Weighted clusters for a compass-type model on the quartz net, K = −1

Spins 1/2 with Pauli matrices σ = (X, Y, Z) sit on the infinite quartz net (a chiral four-coordinated net). Its 3D cell has three sites (A1 to A3), and A2(−1,−1,0) is A2 shifted by (−1,−1,0) cells. Each cell's six bonds are equivalent, with K = −1: x-bonds A1–A2, A1–A2(−1,−1,0); y-bonds A1–A3(0,0,1), A1–A3(0,−1,1); z-bonds A2–A3, A2–A3(1,0,0).
H = Σ K σᵞᵢσᵞⱼ counts each bond once. Here γ is the bond's own axis. Bound the ground-state energy per site, e.

Bounds are rounded outwards (lower ones down, upper ones up). Gaps and percentages come from the printed numbers.

Let k be the mean of ⟨σᵞσᵞ⟩ over the bonds. Then e = −2k. A symmetry that permutes the bonds' axes permutes X, Y and Z with them, by a rotation that includes time reversal if the permutation is odd. A site's half of its bonds splits by axis into anticommuting sums, with norms (1, 1) at A1. Their squares add, so e ≥ −√(1² + 1²) ≥ −1.4143.

Any state bounds e from above. These repeat a unit along the given cell vectors, perhaps with commuting or disjoint gates on top, so that interval arithmetic can evaluate them on the infinite lattice.
optimized unit | repeated by | e ≤
three unentangled spins | (1,0,0) (0,1,0) (0,0,1) | −1 + 10⁻⁶
three spins with 6 commuting gates exp(−iθSᶻSᶻ), one a bond, in local axes | (1,0,0) (0,1,0) (0,0,1) | −1.0790
one 15-site cluster | (1,2,0) (1,0,1) (1,−1,−1) | −1.0569
one 15-site cluster joined by three 4-site and one 2-site gate | (2,2,−1) (1,0,1) (0,1,1) | −1.0845

For Anderson's cluster bound, spread one cell's total coupling, −6 for k, over the matching terms in a cluster, to make an operator W. Averaged over its symmetry copies, ⟨W⟩ = 3e in the ground state, so e ≥ λ/3 for its lowest eigenvalue λ. The weights can be tuned, and other terms added with weights that cancel over equivalent places, since neither changes that average. These are six of 46 clusters tried with tuned weights, each the best trade-off of bound and simplicity in its size range, except IV, picked as a weaker contrast:
I, A1 with two of its four neighbours: A1, A2(−1,−1,0), A3(0,−1,1)
II, A1 with its four neighbours and two further sites: A1, A2(−1,−1,0), A2, A3(0,−1,1), A3(0,0,1), A2(−1,−1,1), A3(0,−1,0)
III, A1 with its four neighbours and four further sites: A1, A2, A3(0,0,1), A2(−1,−1,0), A3(0,−1,1), A3, A2(0,0,1), A3(0,−1,0), A2(−1,−1,1)
IV, a hexagon with four of its twelve neighbours: A1, A2, A3, A2(−1,0,0), A1(0,1,0), A3(0,0,1), A1(−1,0,0), A2(0,1,0), A1(1,1,0), A2(−1,−1,0)
V, A1 with its four neighbours and six further sites: A1, A2, A3(0,0,1), A2(−1,−1,0), A3(0,−1,1), A3, A2(0,0,1), A3(0,−1,0), A2(−1,−1,1), A1(0,0,1), A1(0,0,−1)
VI, A1 with its four neighbours and eight further sites: A1, A2, A3(0,0,1), A2(−1,−1,0), A3(0,−1,1), A3, A2(0,0,1), A3(0,−1,0), A2(−1,−1,1), A1(0,1,0), A1(0,−1,0), A1(1,1,0), A1(−1,−1,0)

The table has certified lower bounds on e, with the number of free weights in brackets. The gap is from a row's best bound to the best trial state's energy, relative to that energy's magnitude, 1.0845.
cluster | sites | bonds | equal weights | tuned weights | added pair terms | added four-site terms | gap | seconds
I | 3 | 2 | −1.4143 | none free | −1.4143 (1) | not run | 30% | <0.1
II | 7 | 6 | −1.3322 | −1.2852 (2) | −1.2852 (15) | −1.2798 (47) | 18% | 0.6
III | 9 | 8 | −1.3382 | −1.2621 (1) | −1.2621 (12) | not run | 16% | 0.2
IV | 10 | 10 | −1.3976 | −1.3334 (2) | −1.2700 (17) | not run | 17% | 0.6
V | 11 | 12 | −1.3337 | −1.2547 (2) | −1.2547 (25) | not run | 16% | 1
VI | 13 | 12 | −1.3337 | −1.2547 (2) | −1.2210 (29) | not run | 13% | 67
On VI, tuned weights close 32% of the gap from −1.3337 and added pair terms 14%. The 9 sites of III beat the 10 of IV by 0.0079.

Number the sites of V from 1 to 11. Each row's terms share its weight evenly.
for | terms | equal weight | mean in a ground state of that W | tuned weight
k | 1–2, 1–3, 1–4, 1–5 | −2 | 0.630 | −4.1
k | 2–6, 3–7, 4–8, 5–9 | −2 | 0.536 | −1.6
k | 6–11, 7–10, 8–11, 9–10 | −2 | 0.834 | −0.3
Equal weights let k be 0.536 on 2–6 but 0.834 on the equivalent 6–11. Tuning gives these two terms the weights −0.40 and −0.075, and both means become 0.627 in a mixture of the tuned W's lowest states. With these rounded weights, interval Cholesky factorization proves W ≥ −3.7645, so e ≥ −1.2549. The table's −1.2547 comes from a separate certificate, with the weights tuned to seven decimals.

The best lower bound is the table's entry for VI with added pair terms, whose certificate isn't printed. So −1.2210 ≤ e ≤ −1.0845, which is 0.0845 to 0.2210 below the unentangled state's −1. Diagonalizing 12 sites with periods (1,2,0) (1,0,1) (1,0,−1) gives an uncertified −1.1121.